Rydberg blockade on an 18-site patch of the square lattice, at detuning Δ = 2

18 atoms sit on a square grid of spacing 1 (dots are empty):
  .  1  2  .  .
  3  4  5  6  7
  .  8  9 10 11
  . 12 13 14 15
  .  . 16 17 18
A radius of 2.1 blockades 65 pairs. No such pair may be doubly excited. In units of half the Rabi frequency, H = −Σ σˣᵢ − Δk on the allowed configurations, where k counts excited atoms and Δ = 2. Bound the lowest energy E₀.

Bounds, including those on Hψ/ψ, ⟨k⟩ and the cliques' levels, are rounded outwards (lower ones down, upper ones up). Widths come from the printed bounds.

Keeping the blockade only inside the cliques {1,3,4,5,8}, {2}, {6,7,10,11}, {9,12,13,14,16}, {15,17,18} enlarges the space, which can only lower the energy. Each clique is then a superatom whose drive grows as √size, with lowest level −(2 + √(4 + 4×5))/2 > −3.45, −(2 + √(4 + 4×4))/2 > −3.237, −(2 + √(4 + 4×3))/2 = −3 and −(2 + √(4 + 4×1))/2 > −2.415, so E₀ ≥ −2×3.45 − 3.237 − 3 − 2.415 = −15.552.

Off-diagonal elements are ≤ 0, so E₀ ≥ min Hψ/ψ for any ψ > 0 (Barta). The N(k) configurations with k excitations leave at most F(k) atoms free to be excited. Take ψ = 0.87ᵏ. Then Hψ/ψ (last column) is lowest for an excited set that leaves the most free:
k | N | such a set | its free atoms | F | −k/0.87 − 2k − 0.87F ≥
0 | 1 | {} | {1…18} | 18 | −15.66
1 | 18 | {3} | {2,6,7,9…18} | 13 | −14.46
2 | 88 | {2,3} | {7,10…18} | 10 | −15
3 | 133 | {2,3,7} | {12,13,14,16,17,18} | 6 | −14.67
4 | 57 | {2,3,7,12} | {17,18} | 2 | −14.34
5 | 5 | {2,3,7,12,17} | {} | 0 | −15.75
So this ψ gives E₀ ≥ −15.75. From above, ψ = 1.8ᵏ weights the rows by N×3.24ᵏ ≈ 1, 58.3, 924, 4524, 6281, 1785. The unrounded weights give ⟨k⟩ ≥ 3.6489, so E₀ ≤ −(2 + 2/1.8)⟨k⟩ ≤ −11.35.

Now let ψ be any function of k. Barta gives E₀ ≥ −14.74 if every ratio r(k) = ψ(k+1)/ψ(k) has F(k)r(k) ≤ 14.74 − 2k − k/r(k−1). Rounding each down:
  r(0) = 14.74/18 → 0.818
  r(1) = (14.74 − 2 − 1/0.818)/13 → 0.885
  r(2) = (14.74 − 4 − 2/0.885)/10 → 0.848
  r(3) = (14.74 − 6 − 3/0.848)/6 → 0.867
  r(4) = (14.74 − 8 − 4/0.867)/2 → 1.063
and finally 14.74 − 10 − 5/1.063 ≈ 0.036 ≥ 0. This is a tridiagonal eigenproblem with squared off-diagonals (k+1)F(k) = 18, 26, 30, 24, 10. Rayleigh's upper bound replaces F(k) by its mean (k+1)N(k+1)/N(k), giving 18, 2²×88/18 ≈ 19.6, 3²×133/88 ≈ 13.6, 4²×57/133 ≈ 6.86, 5²×5/57 ≈ 2.19.

Barta's and Rayleigh's bounds, each optimized separately, with parameters counted after symmetry and widths relative to the 2.8211 that driving provably gains below −10:
  ψ(k), from the two tridiagonal eigenvalues (5 parameters): [−14.7336, −11.6255], 110%
  a factor per excited atom (18 parameters): [−14.3222, −12.7723], 55%
  × a function of k (22 parameters): [−13.5167, −12.7808], 26%
  × a factor per free atom (39 parameters, 0.1 s): [−12.9519, −12.8167], 4.8%
  × pair factors at distance 2 in the blockade graph (98 parameters, 0.5 s): [−12.8665, −12.8201], 1.6%
  eigenvector (all 302 configurations): [−12.8212, −12.8211]

Elsewhere ψ(k) gives [−3.65, −3.31] at Δ = −4, [−8.92, −6.89] at Δ = 0 and [−100.51, −100.10] at Δ = 20. For large Δ the ends approach −5Δ − 10/Δ and −5Δ − 2.19/Δ.